Three electrons on a ring with a lattice of two wells

Three electrons (ħ = m = 1) move in the continuum on a ring of circumference 4, with −2 ≤ x ≤ 2, in the potential v(x) = −0.5 cos(πx). They have the softened Coulomb repulsion w(r) = 2/√(r² + 0.0625) along the chord r = (4/π)|sin(πΔx/4)|. E is the lowest doublet without flux. What does a flux Φ of half a quantum do?

Bounds, including those on w and one-electron levels, are rounded outwards (lower ones down, upper ones up). Gaps come from the printed numbers.

The lowest one-electron levels are:
Φ | orbital | free wavenumber | energy to first order in v | certified at least
0 | 1 | 0 | 0 + 0 | −0.026
0 | 2, 3 | ±(1/2)π | 1.234 + 0 ± 0.250 | 0.977, 1.477
0 | 4, 5 | ±π | 4.935 + 0 ± 0 | 4.930, 4.955
½ | 1, 2 | ±(1/4)π | 0.308 + 0 ± 0 | 0.274, 0.274
½ | 3, 4 | ±(3/4)π | 2.776 + 0 ± 0 | 2.795, 2.795
Dropping w gives E ≥ −2 × 0.026 + 0.977 = 0.925, and w ≥ w(4/π) ≥ 1.541 for each of three pairs raises that to 5.548.

A preliminary trial state gives E ≤ 8.21. Bazley's inequality w ≥ P[P(w + c)⁻¹P]⁻¹P − c holds for any projection P and shift c > 0. If P keeps the orbital products with energy under the cutoff 8.21 + 3c, all others stay at or above 8.21, and a finite matrix gives the bound. Projected singly, the pairs in the orbitals (1,1,2), even or odd under exchange, would trade means for harmonic means:
pair | number | ⟨w⟩ | 1/⟨1/(w + 2)⟩ − 2
(1,1) even | 1 | 3.007 | 2.530
(1,2) odd | 1.5 | 3.055 − 1.202 ≈ 1.853 | 1.801
(1,2) even | 0.5 | 3.055 + 1.202 ≈ 4.257 | 3.670
First order is about 0.925 + 3.007 + 1.5 × 1.853 + 0.5 × 4.257 ≈ 8.840. The cutoff 14.21 keeps 56 doublets and gives 8.163. The best trial state's main configurations in the first eight orbitals have these uncertified weights.
orbitals | energy | in that matrix's lowest state | in the best trial state
(1,1,2) | −2 × 0.026 + 0.977 = 0.925 | 0.8911 | 0.8809
(2,3,3) | 0.977 + 2 × 1.477 = 3.931 | 0.0624 | 0.0650
(1,2,5) | −0.026 + 0.977 + 4.955 = 5.906 | 0.0241 | 0.0270
(1,3,4) | −0.026 + 1.477 + 4.930 = 6.381 | 0.0183 | 0.0208
(2,4,4) | 0.977 + 2 × 4.930 = 10.837 | 0.0016 | 0.0020
(2,5,5) | 0.977 + 2 × 4.955 = 10.887 | 0.0015 | 0.0018
(3,4,5) | 1.477 + 4.930 + 4.955 = 11.362 | 0.0008 | 0.0010
all others | – | 0.0002 | 0.0015

Rayleigh–Ritz gives upper bounds, and gaps are relative to w's effect, 7.28.
c | cutoff | states | lower | upper | gap | time
2 | 14.21 | 56 | 8.163 | 8.221 | 0.80% | 30 ms
7 | 29.21 | 152 | 8.1950 | 8.2043 | 0.13% | 40 ms
15 | 53.21 | 402 | 8.2006 | 8.2018 | 0.016% | 0.11 s
30 | 98.21 | 978 | 8.20136 | 8.20154 | 0.0025% | 0.62 s
At the fixed cutoff 53.21, c = 0.75 gives 8.19755, c = 7.5 gives 8.19995, c = 15 gives 8.20064 and c = 16.5 gives only the omitted states' 53.21 − 3 × 16.5 = 3.71. Altogether 8.20136 ≤ E ≤ 8.20154.

The same method encloses the other states.
state | bound without w | main orbitals and weight | lower | upper | minus E
lowest quartet at Φ = 0 | 2.428 | (1,2,3), 99% | 8.584781 | 8.584872 | [0.383241, 0.383512]
lowest doublet at Φ = ½ | 0.822 | degenerate | 8.02870 | 8.02886 | [−0.17284, −0.17250]
lowest quartet at Φ = ½ | 3.343 | degenerate | 9.503833 | 9.503925 | [1.302293, 1.302565]
The flux lowers the ground state by between 0.17250 and 0.17284. The ground state is a doublet at both fluxes.

Other repulsions give:
w | ground state at Φ = 0 | at Φ = ½ | shift
0.2/√(r² + 0.0625) | doublet [1.71102, 1.71107] | doublet [1.60793, 1.60798] | [−0.10314, −0.10304]
0.5/√(r² + 0.0625) | doublet [2.85984, 2.85998] | doublet [2.75092, 2.75105] | [−0.10906, −0.10879]
1/√(r² + 0.0625) | doublet [4.70855, 4.70891] | doublet [4.58193, 4.58226] | [−0.12698, −0.12629]
3/√(r² + 0.0625) | doublet [11.49503, 11.49564] | doublet [11.28179, 11.28237] | [−0.21385, −0.21266]